A particle in a convex hexagon

The vertices are A(0, 0), B(3, 0), C(7, 2), D(7, 4), E(4, 5) and F(0, 4). Bound the lowest eigenvalue λ of the continuum −∇² with hard walls.

Bounds are rounded outwards (lower ones down, upper ones up), and mean energies are rounded up. Gaps and errors come from the printed bounds.

Each side has a linear function d that vanishes on it, and a point's distance from it is d/|∇d|.

side | function | length | value at (3, 5/2) | length/distance
AB | d₁ = y | 3 | 5/2 | 6/5
BC | d₂ = 2y + 3 − x | 2√5 | 5 | 2
CD | d₃ = 7 − x | 2 | 4 | 1/2
DE | d₄ = 19 − x − 3y | √10 | 17/2 | 20/17
EF | d₅ = x + 16 − 4y | √17 | 9 | 17/9
FA | d₆ = x | 4 | 3 | 4/3

The area is S = 27.5, the perimeter P = 20.758, and the last column adds up to Q = 8.0987. As 2d₁ + d₂ + d₅ = 19, the inradius is R ≤ 19/(2 + √5 + √17) ≤ 2.273. With j = 2.4048255… the first zero of J₀, the classical inequalities for convex regions give:

name | inequality | bound
Hersch | λ ≥ (π/2R)² | 0.4775
Makai | λ ≥ (πP/4S)² | 0.3514
Faber–Krahn | λ ≥ πj²/S | 0.6606
Pólya–Szegő | λ ≤ j²Q/2S | 0.8516
Pólya | λ ≤ (πP/2S)² | 1.406

Next, |∇ψ|² = (1/10)(∂xψ − 3∂yψ)² + (1/10)(3∂xψ + ∂yψ)². The longest chords in these directions are (19/13)×(1, −3) (between B and (20/13, 57/13)) and (7/3)×(3, 1) (between D and (0, 5/3)). On a chord t×v, the squared derivative along v costs at least π²/t², so λ ≥ π²(169/3610 + 9/490) ≥ 0.6433.

Barta's bound is the infimum of −∇²φ/φ for a positive φ. With φ = d₁^0.5 d₂^0.5 d₃^0.8 d₄^0.3 d₅^0.7 d₆^0.8 that ratio is

0.25/d₁² + 1.25/d₂² + 0.16/d₃² + 2.1/d₄² + 3.57/d₅² + 0.16/d₆² − 1/(d₁d₂) + 0.9/(d₁d₄) + 2.8/(d₁d₅) − 0.8/(d₂d₃) + 1.5/(d₂d₄) + 6.3/(d₂d₅) + 0.8/(d₂d₆) − 0.48/(d₃d₄) + 1.12/(d₃d₅) + 1.28/(d₃d₆) − 4.62/(d₄d₅) + 0.48/(d₄d₆) − 1.12/(d₅d₆).

Exact Bernstein coefficients on 14 triangles show it to be at least 0.504. At (3.3, 2.5), where d = (2.5, 4.7, 3.7, 8.2, 9.3, 3.3), it is 0.5056. This bound is below Faber–Krahn's.

Crouzeix–Raviart elements prove λ₂ ≥ 1.47, so Temple's bound is mean − variance/(1.47 − mean). The trial states are d₁d₂d₃d₄d₅d₆ times a polynomial. The mean energy and variance below belong to the polynomial that is best for Temple, and Rayleigh's upper bound has its own.

degree | terms | mean | variance | Temple | Rayleigh | gap/Rayleigh | time
0 | 1 | 0.82243 | 0.29473 | 0.3672 | 0.82243 | 55% | 7 ms
1 | 3 | 0.8046 | 0.2743 | 0.3923 | 0.7984 | 51% | 8 ms
2 | 6 | 0.8153 | 0.2306 | 0.4630 | 0.7809 | 41% | 9 ms
4 | 15 | 0.8115 | 0.1786 | 0.5402 | 0.7737 | 30% | 20 ms
6 | 28 | 0.7991 | 0.1458 | 0.5817 | 0.7712 | 25% | 20 ms
8 | 45 | 0.7906 | 0.1208 | 0.6127 | 0.77027 | 20% | 40 ms

Lehmann–Goerisch with 726 quintic finite-element functions gives 0.7694362 ≤ λ ≤ 0.7694365. Measured from the latter, Temple's error at degree 8 is about 190 times Rayleigh's. At B, with 153.4°, ψ grows as r^1.17, but these polynomials as r².